The Hartree–Fock weight in triplet MgGe, from energy moments

MgGe has a bond of 2.60 Å, with z pointing from Mg to Ge. Ĥ is the Coulomb Hamiltonian of 6 electrons (38 more are frozen) in 8 orbitals: 10σ² 11σ² 5π² of Hartree–Fock (ROHF) in cc-pVTZ, and the 4 virtual combinations closest to the ANO-RCC-MB space. Its rounded integrals define a finite-basis problem, not the continuum one. Energies are in mEh, with totals counted from E(ROHF) = −2274.977 Eh. The spin-averaged Fock levels are 10σ −553 (81% on Ge), 11σ −271 (63% on Mg), 5π −96 (90% on Ge), 12σ 3 (59% on Mg), 6π 89 (90% on Mg) and 13σ 235 (59% on Mg). Percentages are uncertified weights of orbitals on atoms and, below, of vectors in excitations i → a of the ROHF determinant (only the largest are listed).

ψ is the lowest of 384 ³A₂ states (in C₂v), with energy E₀. Bound w = |⟨Φ|ψ⟩|², for the ROHF determinant Φ, from its Lanczos coefficients a_k (diagonal) and b_k, which encode its energy moments, and a sharp floor under the second level. Bounds are rounded outwards. Widths are taken from the printed bounds; other table entries, intermediate steps and diagnostics use unrounded values.

As exceptions, (V/D)², the share of the variance and the share of the slack come from the printed numbers.

The second ³A₂ level (80% 11σ → 12σ), rounded down, is β = 31. A verified Cholesky factorization of Ĥ − β plus a rank-one term proves that only ψ lies below it (this step needs the whole matrix, and is not timed below). So w is Φ's whole weight below 31. These are the heaviest excitations in ψ, each with the norm V and mean energy D of its part of ĤΦ, and the first-order weight (V/D)² (all uncertified):
excitation | coupling V | energy D | (V/D)² | weight in ψ
11σ² → 12σ² | 68 | 223 | 0.093 | 0.058
11σ → 12σ | 16 | 56 | 0.082 | 0.036
11σ 5π → 12σ 6π | 50 | 352 | 0.020 | 0.016
11σ² → 6π² | 57 | 387 | 0.022 | 0.012
5π → 6π | 0 | – | 0 | 0.0049

Their V² make up 49% of the variance, b₁² = 147.74². With a₁ = 0, Cantelli's inequality gives w ≥ 31²/(31² + 147.74²) ≈ 0.042. Next, a₂ = 579.20, so the Ritz values are 289.6 ∓ √(289.6² + 147.74²) = −35.51 and 614.71. As E₀ is below the first, averaging (Ĥ − 614.71)² in Φ gives w ≤ (147.74² + 614.71²)/650.22² ≈ 0.946 (Gauss). For the other side, the pivots of the Lanczos matrix minus β start from d₁ = −31, with d₂ = 579.20 − 31 + 147.74²/31 = 1252.3. Closing the chain with a* = β + b₂²/d₂ = 31 + 335.29²/1252.3 = 120.8 makes β an eigenvalue, with the levels −109.3, 31 and 778.2 (Gauss–Radau) and the lowest eigenvector (1, −0.7396, 1.0780). No spectrum with these moments has less weight below β (Chebyshev–Markov–Stieltjes), so w ≥ 1/(1 + 0.7396² + 1.0780²) ≈ 0.369.

Repeating this for 10 steps (0.6 ms to find a_k and b_k), the lowest levels also enclose E₀ (Lehmann, Ritz). The last column uses the uncertified w = 0.8444:
k | a_k | b_k | d_k | a* | E₀ ≥ | E₀ ≤ | w ≥ | w ≤ | width/(1 − w)
1 | 0 | 148 | −31 | −673 | −704.2 | 0 | 0.042 | 1 | 6.2
2 | 579 | 335 | 1252 | 121 | −109.3 | −35.5 | 0.369 | 0.946 | 3.7
3 | 894 | 543 | 774 | 412 | −67.6 | −43.4 | 0.604 | 0.912 | 2.0
4 | 1463 | 800 | 1051 | 640 | −56.0 | −46.0 | 0.731 | 0.894 | 1.0
5 | 1627 | 860 | 987 | 781 | −52.2 | −47.3 | 0.789 | 0.882 | 0.60
6 | 1573 | 750 | 792 | 741 | −50.7 | −48.2 | 0.815 | 0.871 | 0.36
7 | 1334 | 580 | 593 | 598 | −50.1 | −48.8 | 0.829 | 0.860 | 0.20
8 | 1293 | 606 | 695 | 560 | −49.71 | −49.15 | 0.837 | 0.854 | 0.11
9 | 1287 | 755 | 726 | 815 | −49.58 | −49.28 | 0.8409 | 0.8506 | 0.062
10 | 1394 | 634 | 580 | 725 | −49.53 | −49.37 | 0.8426 | 0.8481 | 0.035

At k = 3, 78% of the slack is in the lower bound, whose spectrum puts 0.34 at 31. The true second level has 0.025, and the heaviest excited levels have 0.025 at 31 (80% 11σ → 12σ), 0.022 at 65 (40% 5π → 6π) and 0.018 at 145 (48% 11σ² → 12σ²), uncertified. Lowering β to −9 or −33 would leave w ≥ 0.262 or 0.017. Knowing E₀ = −49.48 would give Eckart's w ≥ 31/80.48 ≈ 0.385, and Gordon's w ≤ 1/(1 + (49.48/147.74)²) ≈ 0.900, and then [0.749, 0.872] at k = 2, [0.812, 0.862] at k = 3 and [0.830, 0.855] at k = 4.

Varying Mg–Ge, with new orbitals each time:
Mg–Ge | b₁ | a₂ | b₂ | β | w ≥ (Cantelli) | w at k = 2 | w later | heaviest excitation
2.30 Å | 155 | 620 | 368 | 30 | 0.036 | [0.337, 0.948] | [0.8478, 0.8505] at k = 11 | 6.1% 11σ² → 12σ²
2.60 Å | 148 | 579 | 335 | 31 | 0.042 | [0.369, 0.946] | [0.8434, 0.8464] at k = 11 | 5.8% 11σ² → 12σ²
3.00 Å | 138 | 535 | 287 | 37 | 0.067 | [0.461, 0.945] | [0.8583, 0.8623] at k = 10 | 4.3% 11σ² → 12σ²
3.50 Å | 131 | 496 | 244 | 44 | 0.100 | [0.558, 0.942] | [0.8931, 0.8978] at k = 8 | 3.6% 11σ² → 6π²
4.20 Å | 128 | 462 | 218 | 52 | 0.141 | [0.629, 0.938] | [0.9052, 0.9091] at k = 5 | 4.6% 11σ² → 6π²

So w is lower at 2.60 Å than at any other value shown.